Two-dimensional LiB⁷⁺ at a bond length of 0.1: a moment bootstrap for the energy, and which identities to add

An electron moves in the xz plane around two fixed nuclei on the z axis: A, of charge 5, at z = −0.05, and B, of charge 3, at z = 0.05. The boron nucleus is A, not B. The electron's distances are a from A and b from B. E is the ground-state energy. In atomic units, without the constant Coulomb energy between A and B,
  H = −∇²/2 + V, with V = −5/a − 3/b.
A large variational calculation gives E ≈ −86.9972 (computed), and the continuum starts at 0. The task is to prove a lower bound without a basis set.

The configurations are |a − b| ≤ 0.1 ≤ a + b. Let c = (a² + b² − 0.01)/(2ab), the cosine of the angle between the directions to A and B. The lowest state is unique and has no nodes, so it is a function of a and b. With Δ = ∇²,
  |∇a|² = 1, |∇b|² = 1, ∇a·∇b = c, Δa = 1/a, Δb = 1/b.

Let ψ be the lowest state, ⟨X⟩ the mean of X with weight |ψ|², and g = ∇ ln ψ. For any function f, ⟨f(H − E)⟩ = 0, which after integrating by parts reads
  ⟨f|g|²/2 + f(V − E) − Δf/4⟩ = 0.
For any vector field Y, integrating by parts gives
  ⟨Y·g + div Y/2⟩ = 0,
where div(h∇v) = ∇h·∇v + hΔv. Here Y and ∇f must stay bounded near the charges, have no jumps, and grow at most like a power, so that no boundary term is left. The bootstrap keeps a few of these identities, forgets that they come from a wave function, and allows any probability distribution of the configuration and of g that satisfies them. The bound is the lowest energy of any allowed distribution. An identity that this distribution already satisfies can't improve it alone. One that it violates may not either, if other distributions tie with it. To prove a bound, add the identities with multipliers, so that f and Y become sums. Completing the square in g gives
  ⟨f(V − E) − Δf/4 + div Y/2 − |Y|²/(2f)⟩ ≤ 0, provided that f ≥ 0.
So if the function in these brackets is nowhere negative with E₀ in place of E, then (E − E₀)⟨f⟩ ≥ 0, and E ≥ E₀. “Proved” means that this was verified rigorously for all configurations by Bernstein subdivision. Proved bounds are rounded down, and the gaps and their percentages come from the bounds and E as printed. Limits are for ε → 0⁺, and a vanishing probability can still add to a mean that is large there. The distributions are rounded, so they meet even the kept identities only to within about 3% of their terms.

Each round scans a list of 30 simple identities for single additions, taking each f with its matching Y. It also looks for groups, by adding all the identities up to some degree and, if they gain, dropping the least useful in turn. It sets aside additions that gain too little, are numerically doubtful, or would bring more than 6 new identities or 17 in all. Of the rest it keeps the one with the largest estimate of ln(old gap/new gap)/(n + 1), even if another has a better bound. Here n is the number of identities added, and the gap is to the computed E. Any other additions shown are picked afterwards, and only if their bounds are worse and don't nearly tie. The tests on the distributions also come afterwards, and play no part in the choice.

Start with (1), (2) and (3):
  (1) f = 1: ⟨|g|²⟩/2 − 5⟨1/a⟩ − 3⟨1/b⟩ − E = 0.
  (2) Y = ∇a: ⟨∇a·g⟩ + ⟨1/a⟩/2 = 0.
  (3) Y = ∇b: ⟨∇b·g⟩ + ⟨1/b⟩/2 = 0.
With f = 1 and Y = 10∇a + 6∇b, E ≥ −128 is proved, which leaves a gap of 41 to the computed E.
The allowed distribution with the lowest energy is about this one (computed), which no wave function has:
  probability 1 at a = 0.1, b = 0.2 (on the axis, on the side of A), with g = −10∇a − 6∇b
  probability 27ε at a = 0.1 + ε, b = ε (at B), with g = −10∇a − 6∇b
  probability 22ε at a = ε, b = 0.1 + ε (at A), with g = −10∇a − 6∇b

Round 1. Some of the candidate identities, tested on this distribution with E = −128:
  (4) f = b: ⟨b|g|²⟩/2 − ⟨1/b⟩/4 − 3 − 5⟨b/a⟩ − E⟨b⟩ = 0.
    Here the left side is 25.6 − 8.0 − 3.0 − 21.0 + 25.6 ≈ 19.2.
  (5) Y = b∇a: ⟨b∇a·g⟩ + ⟨b/a⟩/2 + ⟨c⟩/2 = 0.
    Here the left side is −3.20 + 2.10 + 0.50 ≈ −0.60.
  (6) Y = b∇b: ⟨b∇b·g⟩ + 1 = 0.
    Here the left side is −3.20 + 1.00 ≈ −2.20.
  (7) f = a: ⟨a|g|²⟩/2 − ⟨1/a⟩/4 − 5 − 3⟨a/b⟩ − E⟨a⟩ = 0.
    Here the left side is 12.8 − 8.0 − 5.0 − 9.6 + 12.8 ≈ 3.0.
  (8) Y = a∇a: ⟨a∇a·g⟩ + 1 = 0.
    Here the left side is −1.60 + 1.00 ≈ −0.60.
  (9) Y = a∇b: ⟨a∇b·g⟩ + ⟨a/b⟩/2 + ⟨c⟩/2 = 0.
    Here the left side is −1.60 + 1.60 + 0.50 ≈ 0.50.
  (10) f = a³: ⟨a³|g|²⟩/2 − 9⟨a⟩/4 − 3⟨a³/b⟩ − 5⟨a²⟩ − E⟨a³⟩ = 0.
    Here the left side is 0.128 − 0.225 − 0.096 − 0.050 + 0.128 ≈ −0.115.
  (11) Y = a³∇a: ⟨a³∇a·g⟩ + 2⟨a²⟩ = 0.
    Here the left side is −0.0160 + 0.0200 ≈ 0.0040.
  (12) Y = a³∇b: ⟨a³∇b·g⟩ + ⟨a³/b⟩/2 + 3⟨a²c⟩/2 = 0.
    Here the left side is −0.0160 + 0.0160 + 0.0150 ≈ 0.0150.
Adding identities to those kept so far would give (computed):
  (7), (8) and (9): E ≥ −98
  (10), (11) and (12): E ≥ −107
  (4), (5), (6) and (8): E ≥ −90
Keep (4), (5), (6) and (8). Leaving one of them out would give, for example (computed):
  (4), (5) and (6) alone: E ≥ −97
  (4), (5) and (8) alone: E ≥ −97
With f = 1 + 3.51b and Y = (5.53 − 10a + 80b)∇a + (8.27 − 23b)∇b, E ≥ −90 is proved, which leaves a gap of 3.0.
The allowed distribution with the lowest energy is about this one (computed), which no wave function has:
  probability 0.631 at a = 0.045, b = 0.112 (on the side of A), with g = −10.1∇a − 4.09∇b
  probability 0.34 at a = 0.11, b = 0.03 (on the side of B), with g = −6.18∇a − 6.86∇b
  probability 0.029 at a = 0.006, b = 0.094 (between A and B, on the side of A), with g = −9.77∇a − 4.59∇b
  probability 0.023ε at a = 1/ε, b = 1/ε + 0.1 (far away, on the axis, on the side of A), with g = −19.9∇a + 6.55∇b

Round 2. Some of the candidate identities, tested on this distribution with E = −90:
  (7) as above.
    Here the left side is 6.58 − 5.49 − 5.00 − 4.51 + 8.01 ≈ −0.41.
  (9) as above.
    Here the left side is −0.914 + 0.751 + 0.206 ≈ 0.043.
  (13) f = ab: ⟨ab|g|²⟩/2 − ⟨a/b⟩/4 − ⟨b/a⟩/4 − 3⟨a⟩ − 5⟨b⟩ − ⟨c⟩/2 − E⟨ab⟩ = 0.
    Here the left side tends to +∞.
  (14) Y = ab∇a: ⟨ab∇a·g⟩ + ⟨b⟩ + ⟨ac⟩/2 = 0.
    Here the left side tends to −∞.
  (15) Y = ab∇b: ⟨ab∇b·g⟩ + ⟨a⟩ + ⟨bc⟩/2 = 0.
    Here the left side tends to −∞.
  (16) f = b²: ⟨b²|g|²⟩/2 − 1 − 5⟨b²/a⟩ − 3⟨b⟩ − E⟨b²⟩ = 0.
    Here the left side tends to +∞.
  (17) Y = b²∇b: ⟨b²∇b·g⟩ + 3⟨b⟩/2 = 0.
    Here the left side tends to −∞.
  (18) Y = b²∇a: ⟨b²∇a·g⟩ + ⟨b²/a⟩/2 + ⟨bc⟩ = 0.
    Here the left side tends to −∞.
Adding identities to those kept so far would give (computed):
  (7) and (9): E ≥ −89.72
  (13), (14) and (15): E ≥ −89.70
  (16), (17) and (18): E ≥ −88.86
Keep (16), (17) and (18). Leaving one of them out would give, for example (computed):
  (16) and (17) alone: E ≥ −89.16
  (16) and (18) alone: E ≥ −89.61
With f = 1 + 0.57b + 3b² and Y = (5.2 − 5a + 67b − 100b²)∇a + (6.66 − 37.3b + 80b²)∇b, E ≥ −88.91 is proved, which leaves a gap of 1.9.
The allowed distribution with the lowest energy is about this one (computed), which no wave function has:
  probability 0.329 at a = 0.101, b = 0.156 (on the side of A), with g = −10.9∇a − 2.4∇b
  probability 0.3 at a = 0.122, b = 0.035 (on the side of B), with g = −6.66∇a − 5.33∇b
  probability 0.17 at a = 0.083, b = 0.183 (on the axis, on the side of A), with g = −11.4∇a − 2.1∇b
  probability 0.13 at a = 0.011, b = 0.089 (between A and B, on the side of A), with g = −9.6∇a − 3.7∇b
  probability 0.071 at a = 0.075, b = 0.025 (between A and B, on the side of B), with g = −6.34∇a − 5.69∇b

Round 3. Some of the candidate identities, tested on this distribution with E = −88.91:
  (19) f = a²: ⟨a²|g|²⟩/2 − 1 − 3⟨a²/b⟩ − 5⟨a⟩ − E⟨a²⟩ = 0.
    Here the left side is 0.66 − 1.00 − 0.51 − 0.45 + 0.84 ≈ −0.46.
  (20) Y = a²∇a: ⟨a²∇a·g⟩ + 3⟨a⟩/2 = 0.
    Here the left side is −0.106 + 0.136 ≈ 0.030.
  (21) Y = a²∇b: ⟨a²∇b·g⟩ + ⟨a²/b⟩/2 + ⟨ac⟩ = 0.
    Here the left side is −0.0971 + 0.0858 + 0.0594 ≈ 0.0481.
  (7) as above.
    Here the left side is 6.32 − 5.13 − 5.00 − 4.69 + 8.06 ≈ −0.44.
  (9) as above.
    Here the left side is −0.910 + 0.782 + 0.220 ≈ 0.092.
Adding identities to those kept so far would give (computed):
  (19), (20) and (21): E ≥ −88.11
  (7) and (9): E ≥ −88.01
Keep (7) and (9). Leaving one of them out would give, for example (computed):
  (7) alone: E ≥ −88.58
  (9) alone: E ≥ −88.42
With f = 1 − a − 0.13b + 4b² and Y = (6.427 − 19.4a + 37b − 30b²)∇a + (4.876 + 6a − 24b + 50b²)∇b, E ≥ −88.04 is proved, which leaves a gap of 1.0.
The allowed distribution with the lowest energy is about this one (computed), which no wave function has:
  probability 0.32 at a = 0.023, b = 0.095 (on the side of A), with g = −9.22∇a − 3.18∇b
  probability 0.29 at a = 0.093, b = 0.181 (on the side of A), with g = −10.2∇a − 2.7∇b
  probability 0.29 at a = 0.104, b = 0.029 (on the side of B), with g = −6.09∇a − 5.41∇b
  probability 0.1 at a = 0.27, b = 0.17 (on the axis, on the side of B), with g = −8.03∇a − 4.69∇b

Round 4. Some of the candidate identities, tested on this distribution with E = −88.04:
  (20) as above.
    Here the left side is −0.150 + 0.137 ≈ −0.013.
  (13) as above.
    Here the left side is 0.837 − 0.356 − 0.507 − 0.274 − 0.542 − 0.209 + 0.972 ≈ −0.079.
  (14) as above.
    Here the left side is −0.133 + 0.108 + 0.030 ≈ 0.005.
  (15) as above.
    Here the left side is −0.126 + 0.091 + 0.033 ≈ −0.002.
Adding identities to those kept so far would give (computed):
  (20): E ≥ −87.94
  (13), (14) and (15): E ≥ −87.50
  (15): E ≥ −88.00
Keep (13), (14) and (15). Leaving one of them out would give, for example (computed):
  (13) and (14) alone: E ≥ −87.96
  (13) and (15) alone: E ≥ −87.52
With f = 1 − 0.02a − 0.307b − 5.8ab + 7.4b² and Y = (8.244 − 21.7a + 12.3b + 20ab + 70b²)∇a + (3.359 + 22a − 5.9b − 130ab + 33b²)∇b, E ≥ −87.52 is proved, which leaves a gap of 0.52.
The allowed distribution with the lowest energy is about this one (computed), which no wave function has:
  probability 0.293 at a = 0.032, b = 0.083 (on the side of A), with g = −9.02∇a − 3.42∇b
  probability 0.2 at a = 0.102, b = 0.025 (on the side of B), with g = −6.56∇a − 5.25∇b
  probability 0.18 at a = 0.165, b = 0.199 (on the side of A), with g = −10.2∇a − 2.7∇b
  probability 0.16 at a = 0.022, b = 0.122 (on the axis, on the side of A), with g = −9.81∇a − 3.09∇b
  probability 0.11 at a = 0.202, b = 0.114 (on the side of B), with g = −7.18∇a − 4.94∇b
  probability 0.057 at a = 0.113, b = 0.213 (on the axis, on the side of A), with g = −10.7∇a − 2.6∇b

Round 5. Some of the candidate identities, tested on this distribution with E = −87.52:
  (19) as above.
    Here the left side is 0.88 − 1.00 − 0.46 − 0.46 + 1.10 ≈ 0.06.
  (20) as above.
    Here the left side is −0.144 + 0.137 ≈ −0.007.
  (21) as above.
    Here the left side is −0.134 + 0.077 + 0.057 ≈ 0.000.
Adding identities to those kept so far would give (computed):
  (20): E ≥ −87.47
  (19) and (21): E ≥ −87.35
Keep (19) and (21). Leaving one of them out would give, for example (computed):
  (19) alone: E ≥ −87.47
  (21) alone: no gain (meaning under about 1% of what is left to gain)
With f = 1 − 0.02a + 0.001b + 4a² − 6ab + 3.14b² and Y = (8.0724 − 12.76a + 21.2b − 17b²)∇a + (3.7656 + 18a − 15.6b + 40a² − 80ab + 42b²)∇b, E ≥ −87.37 is proved, which leaves a gap of 0.37.

With 17 identities, the gap is 0.91% of the first one, and 0.43% of the binding energy.